The mixture A₃B₂C₂ in a two-dimensional trap, with Gaussian forces

Three bosons A of mass 6, two bosons B of mass 3 and two bosons C of mass 1 move in ℝ², each with p²/2m + ½mx² (ħ = ω = 1). A pair at distance r has V = 0.2 exp(−r²/2.25) for AA, V = 0.8 exp(−r²/2.25) for AB, V = −0.8 exp(−r²/2.25) for AC, V = 0.4 exp(−r²/2.25) for BB, V = −0.2 exp(−r²/2.25) for BC and V = 0.2 exp(−r²/2.25) for CC. E is the ground-state energy.

Bounds, including those on the pairs' levels, are rounded outwards (lower ones down, upper ones up). The gap and percentages come from the printed numbers.

The total mass is 18 + 6 + 2 = 26. Post's identity makes H − 1 a sum of pair terms ½wp² + ½kr² + V, with k = mm′/26 and w = (m + m′)²/(26mm′). Bazley's projection certifies their levels.
pair | number | k | w | √(wk) | first order | level ≥
AA | 3 | 18/13 | 2/13 | 0.4615 | 0.4615 + 0.1742 | 0.6351
AB | 6 | 9/13 | 9/52 | 0.3462 | 0.3462 + 0.6545 | 0.9734
AC | 6 | 3/13 | 49/156 | 0.2692 | 0.2692 − 0.5268 | −0.3059
BB | 1 | 9/26 | 2/13 | 0.2308 | 0.2308 + 0.3086 | 0.5257
BC | 4 | 3/26 | 8/39 | 0.1538 | 0.1538 − 0.1256 | 0.0215
CC | 1 | 1/26 | 2/13 | 0.07692 | 0.0769 + 0.1059 | 0.1621
So E ≥ 1 + 3 × 0.6351 + 6 × 0.9734 − 6 × 0.3059 + 0.5257 + 4 × 0.0215 + 0.1621 = 7.6841.

The internal kinetic energy of A₃, B₂ and C₂ can be reshared, since any normalized mix of pᵢ − P/N, pⱼ − P′/N′ and two species' relative momentum is conjugate to r, with P and P′ their total momenta. A share s from N bosons of total mass M gives like pairs w = 4s/M, and n unlike pairs √w = Σ√(s(N − 1)²/Mn) + √((M + M′)²/26MM′n). A gives 0.678 (was 9/13) to AA, 0.099 (was 3/13) to AB and 0.223 (was 1/13) to AC; B gives 0.532 (was 9/13) to AB, 0.215 (was 3/13) to BB and 0.253 (was 1/13) to BC; C gives 0.813 (was 9/13) to AC, 0.172 (was 3/13) to BC and 0.015 (was 1/13) to CC (0.93 s to optimize).
pair | w, rounded down | √(wk) | first order | level ≥
AA | 0.678 × 2/9 ≥ 0.15066 | 0.4567 | 0.4567 + 0.1744 | 0.6305
AB | [√(0.099 × 1/27) + √(0.532 × 1/36) + √(4/117)]² ≥ 0.13470 | 0.3054 | 0.3054 + 0.6689 | 0.9473
AC | [√(0.223 × 1/27) + √(0.813 × 1/12) + √(25/351)]² ≥ 0.38198 | 0.2969 | 0.2969 − 0.5090 | −0.2602
BB | 0.215 × 2/3 ≥ 0.14333 | 0.2227 | 0.2227 + 0.3110 | 0.5201
BC | [√(0.253 × 1/24) + √(0.172 × 1/8) + √(2/39)]² ≥ 0.22634 | 0.1616 | 0.1616 − 0.1233 | 0.0316
CC | 0.015 × 2 ≥ 0.030000 | 0.03397 | 0.0340 + 0.1436 | 0.1358
Now E ≥ 1 + 3 × 0.6305 + 6 × 0.9473 − 6 × 0.2602 + 0.5201 + 4 × 0.0316 + 0.1358 = 7.7964.

From above take exp(−½Σar²), with a = 1.4 for AA, 0.45 for AB, 0.38 for AC, 0.25 for BB, 0.14 for BC and 0.019 for CC. A pair has ⟨r²⟩ = R and ⟨exp(−r²/2.25)⟩ = (1 + R/2.25)^(−1), where R is its resistance in a network of conductances a. Modes within A have stiffness 3 × 1.4 + 2 × 0.45 + 2 × 0.38 = 5.86, within B have stiffness 3 × 0.45 + 2 × 0.25 + 2 × 0.14 = 2.13 and within C have stiffness 3 × 0.38 + 2 × 0.14 + 2 × 0.019 = 1.458. Energies are rounded up.
pair | R | (1/2)a(1/m + 1/m′) | (1/2)kR | ⟨V⟩ | all such pairs
AA | 2/5.86 ≈ 0.3413 | 0.23334 | 0.23629 | 0.17366 | 1.92987
AB | (2/3)/5.86 + (1/2)/2.13 + 1/3.1496 ≈ 0.66601 | 0.11250 | 0.23055 | 0.61729 | 5.76204
AC | (2/3)/5.86 + (1/2)/1.458 + 1/2.7438 ≈ 0.82116 | 0.22167 | 0.09475 | −0.58609 | −1.61802
BB | 2/2.13 ≈ 0.9390 | 0.08334 | 0.16252 | 0.28223 | 0.52809
BC | (1/2)/2.13 + (1/2)/1.458 + 1/1.7961 ≈ 1.1344 | 0.09334 | 0.06545 | −0.13296 | 0.10332
CC | 2/1.458 ≈ 1.37174 | 0.01900 | 0.02638 | 0.12425 | 0.16963
With the centre of mass, E ≤ 7.8750.

So 7.7964 ≤ E ≤ 7.8750. The gap 0.0786 is 0.91% of the trial state's Σ|⟨V⟩| = 8.68, and resharing closed 59% of Post's. Gaussians of the unrounded widths overshoot the reshared levels by totals of 0.0005 for AA, 0.0100 for AB, 0.0087 for AC, 0.0010 for BB, 0.0026 for BC and 0.0257 for CC, leaving 0.0301 for the trial state's extra kinetic energy and rounding. Repulsion wins, as E is above the free 7.

Changing only AB gives:
V for AB | A's share to AB | Post | reshared | upper
−0.8 exp(−r²/2.25) | 0.325 | −0.109 | −0.001 | 0.041
0.4 exp(−r²/2.25) | 0.158 | 5.848 | 5.932 | 5.988
1.6 exp(−r²/2.25) | 0.047 | 10.879 | 11.061 | 11.401